Is there a bond in the 3dσ state of BeHe⁵⁺?

An electron in ℝ³ has H = −½Δ − 4/r_A − 2/r_B in atomic units, with A and B fixed R apart. In ξ = (r_A+r_B)/R and η = (r_B−r_A)/R, the level that becomes 3d in the united atom, 3dσ, has axial angular momentum m = 0, no node in ξ and 2 nodes in η. With its energy E(R), does W = E + 8/R have a well, or dip under its limit at infinite R?

Bounds are rounded outwards (lower ones down, upper ones up), with distances after "good to" rounded up. The percentage and the limit on t come from the printed numbers, and are rounded down.

1sσ, 2pσ and 3dσ never cross, so at large R they end at −8 (n = 1 on A), −2 (n = 1 on B) and −2 (n = 2 on A) (in a tie B's state is lower, as it feels the larger neighbour), 3dσ with parabolic numbers n₁ = 0, n₂ = 1. There W ≈ −2 + 6/R − 3/(2R²) − 3/(4R³) (uncertified), which repels at long range through the charges 2 and 3 of the fragments.

With E = −2p²/R², 2r_Ar_B(H−E) is the sum of X = −∂(ξ²−1)∂ + p²(ξ²−1) − 6Rξ on ξ > 1 and Y = −∂(1−η²)∂ + p²(1−η²) − 2Rη on |η| < 1. X's lowest eigenvalue α and Y's third β grow with p and cancel at the level, so 3dσ lies above a trial energy exactly when α + β > 0 there. On Laguerre and Legendre series, X and Y are diagonal plus a sum of squares. Dropping the squares beyond a cut gives exact floors under α and β, and zeroing the coefficients beyond it gives ceilings. At R = 4.2, cuts at N Laguerre and L Legendre terms give:
N | L | W ≥ | W ≤ | above −2?
2 | 4 | −3.85 | −0.29 | undecided
2 | 6 | −1.01 | −0.62 | yes
2 | 8 | −0.69 | −0.67 | yes

By the virial theorem the product RE falls as R grows, with slope −⟨−½Δ⟩. So a floor under E at R keeps W ≥ −2 inwards as far as (RE + 8)/(−2). From R = 30:
E(30) ≥ −2.07, so RW ≥ 30×(−2.07) + 8 = −54.1, good to 27.1.
E(27.1) ≥ −2.08, so RW ≥ 27.1×(−2.08) + 8 = −48.368, good to 24.2.
E(24.2) ≥ −2.09, so RW ≥ 24.2×(−2.09) + 8 = −42.578, good to 21.3.
E(21.3) ≥ −2.1, so RW ≥ 21.3×(−2.1) + 8 = −36.73, good to 18.4.
E(18.4) ≥ −2.12, so RW ≥ 18.4×(−2.12) + 8 = −31.008, good to 15.6.
E(15.6) ≥ −2.14, so RW ≥ 15.6×(−2.14) + 8 = −25.384, good to 12.7.
E(12.7) ≥ −2.17, so RW ≥ 12.7×(−2.17) + 8 = −19.559, good to 9.8.
E(9.8) ≥ −2.23, so RW ≥ 9.8×(−2.23) + 8 = −13.854, good to 7.
E(7) ≥ −2.32, so RW ≥ 7×(−2.32) + 8 = −8.24, good to 4.2.
E(4.2) ≥ −2.58, so RW ≥ 4.2×(−2.58) + 8 = −2.836, good to 1.5.
E(1.5) ≥ −2.64, so RW ≥ 1.5×(−2.64) + 8 = 4.04, which isn't negative.
These 11 steps (0.1 s) prove W ≥ −2 for all R ≤ 30. They exclude neither a well above −2 nor one beyond 30. The 6/R alone would allow steps of 6/2 ≈ 3; the first is 2.9, and the shortest but the last 2.7.

At R = 4.2, E ≤ −2.577 lies at least 0.577 under −2, which is at least 30.2% of the repulsion 8/4.2. Multiplying both charges by t and dividing R by t multiplies E by t² and the repulsion by t³, so 3dσ would dip under its limit for t < 0.302.